A stack of three layers of electrons

Fermions with the Coulomb interaction fill parallel planes, each with density 1/(πr_s²) and a neutralizing background in that plane, with no tunnelling. In Hartree units, we bound the ground-state energy per particle, ε, for d = 15, 30 and 80.

Layer | Height z | Charge | r_s | Flavours | Principal masses
1 | 0 | −1 | 30 | 2 | 1
2 | d | −1 | 60 | 2 | 5, 20
3 | 2d | −1 | 30 | 4 | 1

Bounds on ε are rounded outwards (lower ones down, upper ones up). Gaps and the trial's gain come from the printed numbers.

A layer with ν flavours has kinetic energy at least t = 1/(ν m r_s²), and its Fermi sea has the exchange energy −8/(3π√ν r_s), with m the masses' geometric mean and exchange reduced by the ellipse. From above, each layer is independently a sea, a polarized sea or a crystal (a polarized determinant of Gaussians on a triangular lattice). Let x be its share of the particles.

Layer | Share x | t | Exchange | Best state | Kinetic | Potential
1 | 4/9 | 0.000556 | −0.0200 | crystal | 0.00308 | −0.03426
2 | 1/9 | 0.0000139 | −0.00971 | crystal | 0.000355 | −0.01810
3 | 4/9 | 0.000278 | −0.0141 | crystal | 0.00308 | −0.03426
So Σxt = 0.00037 and ε ≤ −0.0296.

From below (Onsager, Lieb–Narnhofer), smear each charge of layer i, and its background, over a ball of radius Rᵢ, and let zᵢⱼ be the layers' distances. By Newton's theorem that can only lower repulsion. The smeared energy is positive, once the self-energies 3x/(5R) are added. A sheet's potential is −2πn|z|, so unsmearing the backgrounds costs xᵢ⟨|zᵢⱼ + h − h′| − zᵢⱼ⟩/r_s,j² for each ordered pair of layers, h and h′ being heights in their balls. Within a layer that's 18xR/(35r_s²). For hollow shells 3/5 and 18/35 become 1/2 and 2/3.

d = 15 | 1 | 2 | 3
R | 27 | 26 | 28
R/r_s | 0.90 | 0.43 | 0.93
self-energy | 0.00988 | 0.00256 | 0.00952
own background | 0.00686 | 0.00041 | 0.00711
The overlap 2–3 (26 + 28 > 15) costs 0.00089, 1–2 (27 + 26 > 15) costs 0.00085 and 1–3 (27 + 28 > 30) costs 0.00045. So ε ≥ 0.00037 − 0.02196 − 0.01438 − 0.00219, which certifies −0.0382.

d = 30 | 1 | 2 | 3
R | 31 | 33 | 31
R/r_s | 1.0 | 0.55 | 1.0
self-energy | 0.00860 | 0.00202 | 0.00860
own background | 0.00787 | 0.00052 | 0.00787
The overlap 1–2 (31 + 33 > 30) costs 0.00027 and 2–3 (33 + 31 > 30) costs 0.00027. The remaining overlap 1–3 costs less than 0.00001. So ε ≥ 0.00037 − 0.01922 − 0.01626 − 0.00055, which certifies −0.0357.

d = 80 | 1 | 2 | 3
R | 32 | 63 | 32
R/r_s | 1.1 | 1.1 | 1.1
self-energy | 0.00833 | 0.00106 | 0.00833
own background | 0.00813 | 0.00100 | 0.00813
The overlaps 1–2 and 2–3 together cost less than 0.00001. So ε ≥ 0.00037 − 0.01772 − 0.01726 − 0.00001, which certifies −0.0347.

ε ≥ | d = 15 | d = 30 | d = 80
equal shells | −0.0399 (R = 22) | −0.0372 (R = 25) | −0.0365 (R = 27)
unequal shells | −0.0399 | −0.0372 | −0.0360
unequal balls | −0.0382 | −0.0357 | −0.0347
best gap/0.0300, the trial's gain over Σxt | 29% | 20% | 17%